A trapped atom with Weyl spin–orbit coupling

A spin-½ particle in three continuum dimensions has H = ½p² + ½r² + 0.75σ·p + 0.1σ·L, with Pauli matrices σ and ħ = m = 1. Enclose E, the third level of total angular momentum J = 1/2.

Bounds, including intermediate ones, are rounded outwards (lower ones down, upper ones up). Relative gaps and percentages come from the printed numbers.

The oscillator states (n, ℓ) in this sector have ℓ = 0 or 1, and energy 2n + ℓ + 3/2. On them σ·L = 0 and −2. The term in σ·p joins (n, 0) to (n, 1), with the squared element 0.5625(n + 3/2), and (n, 1) to (n + 1, 0), with 0.5625(n + 1). The sector is a chain with energies aᵢ and bonds bᵢ from i to i + 1:
i | n, ℓ | aᵢ | bᵢ²
0 | 0, 0 | 1.5 | 0.84375
1 | 0, 1 | 2.3 | 0.5625
2 | 1, 0 | 3.5 | 45/32
3 | 1, 1 | 4.3 | 1.125
4 | 2, 0 | 5.5 | 63/32
5 | 2, 1 | 6.3 | 1.6875
6 | 3, 0 | 7.5 | 81/32
7 | 3, 1 | 8.3 | 2.25
8 | 4, 0 | 9.5 | 99/32
9 | 4, 1 | 10.3 | 2.8125
10 | 5, 0 | 11.5 | 3.65625
11 | 5, 1 | 12.3 | 3.375

Cutting the chain gives upper bounds. For lower bounds, Cauchy–Schwarz trades each bond b of the tail for shifts −w and −b²/w of its two sites. If the tail then stays above ε, there are at most as many levels below ε as negative pivots dᵢ = aᵢ − ε − bᵢ²/dᵢ₊₁.

Keep 5 sites, with w alternating between 0.72 and 0.46 from b₄ on. Site 5 becomes 6.3 − 0.46 − (63/32)/0.72 ≥ 3.105, and site 6 becomes 7.5 − 0.72 − 1.6875/0.46 ≥ 3.111. Every two sites these rise by 1.2 and 0.78. At ε = 3.089:
  d₄ = 2.411 − 0.72 ≈ 1.691
  d₃ = 1.211 − 1.125/1.691 ≈ 0.5457
  d₂ = 0.411 − (45/32)/0.5457 ≈ −2.166
  d₁ = −0.789 + 0.5625/2.166 ≈ −0.5293
  d₀ = −1.589 + 0.84375/0.5293 ≈ 0.0051
With two negative pivots, E ≥ 3.089. The plain cut at ε = 3.143 has
  d₄ = 2.357
  d₃ = 1.157 − 1.125/2.357 ≈ 0.679698
  d₂ = 0.357 − (45/32)/0.679698 ≈ −1.71193
  d₁ = −0.843 + 0.5625/1.71193 ≈ −0.51442
  d₀ = −1.643 + 0.84375/0.51442 ≈ −0.0028
With three negative pivots, E ≤ 3.143.

Keep 10 sites, with w alternating between 0.36 and 0.42 from b₉ on. Site 10 becomes 11.5 − 0.42 − 2.8125/0.36 ≥ 3.26750000, and site 11 becomes 12.3 − 0.36 − 3.65625/0.42 ≥ 3.23464285. Every two sites these rise by 0.44 and 0.66. At ε = 3.09079753:
  d₉ = 7.20920247 − 0.36 ≈ 6.849202
  d₈ = 6.40920247 − (99/32)/6.849202 ≈ 5.9575075
  d₇ = 5.20920247 − 2.25/5.9575075 ≈ 4.83152775
  d₆ = 4.40920247 − (81/32)/4.83152775 ≈ 3.88529986
  d₅ = 3.20920247 − 1.6875/3.88529986 ≈ 2.774873059
  d₄ = 2.40920247 − (63/32)/2.774873059 ≈ 1.6997105552
  d₃ = 1.20920247 − 1.125/1.6997105552 ≈ 0.5473250718
  d₂ = 0.40920247 − (45/32)/0.5473250718 ≈ −2.160111586
  d₁ = −0.79079753 + 0.5625/2.160111586 ≈ −0.5303943158
  d₀ = −1.59079753 + 0.84375/0.5303943158 ≈ 0.000000061
With two negative pivots, E ≥ 3.09079753. The plain cut at ε = 3.09079797 has
  d₉ = 7.20920203
  d₈ = 6.40920203 − (99/32)/7.2092 ≈ 5.980063
  d₇ = 5.20920203 − 2.25/5.980063 ≈ 4.8329518
  d₆ = 4.40920203 − (81/32)/4.8329518 ≈ 3.88545379
  d₅ = 3.20920203 − 1.6875/3.88545379 ≈ 2.774889826
  d₄ = 2.40920203 − (63/32)/2.774889826 ≈ 1.6997144022
  d₃ = 1.20920203 − 1.125/1.6997144022 ≈ 0.5473261298
  d₂ = 0.40920203 − (45/32)/0.5473261298 ≈ −2.160107059
  d₁ = −0.79079797 + 0.5625/2.160107059 ≈ −0.5303942101
  d₀ = −1.59079797 + 0.84375/0.5303942101 ≈ −0.000000062
With three negative pivots, E ≤ 3.09079797.

In exact arithmetic, with gaps relative to the oscillator energy 1:
sites | first w | lower | upper | relative gap | seconds
3 | 1.5 | 2.5 | 4.0 | 1.5 | 0.03
4 | 0.69 | 3.08 | 3.28 | 0.20 | 0.04
5 | 0.72 | 3.089 | 3.143 | 0.054 | 0.04
6 | 0.44 | 3.0906 | 3.0997 | 0.0091 | 0.04
8 | 0.38 | 3.09079 | 3.09091 | 1.2e-4 | 0.03
10 | 0.36 | 3.09079753 | 3.09079797 | 4.4e-7 | 0.04
12 | 0.34 | 3.09079754915 | 3.09079754998 | 8.3e-10 | 0.04

The eigenstate's weights on sites 0 to 9 are about 0.1447, 0.4341, 0.0523, 0.2457, 0.0957, 0.0244, 0.0027, 3.0e-4, 1.9e-5 and 1.2e-6 (uncertified). Second-order perturbation theory from site 2 gives 3.5 + 0.5625/1.2 − (45/32)/0.8 ≈ 2.211, which is below the best lower bound by 88% of 1.

The lowest level at four values of J:
J | without σ·p | lower | upper
1/2 | 1.5 | 0.81606 | 0.81607
3/2 | 2.6 | 1.58422 | 1.58423
5/2 | 3.7 | 2.38519 | 2.38520
7/2 | 4.8 | 3.20585 | 3.20586
Of these, J = 1/2 is the lowest.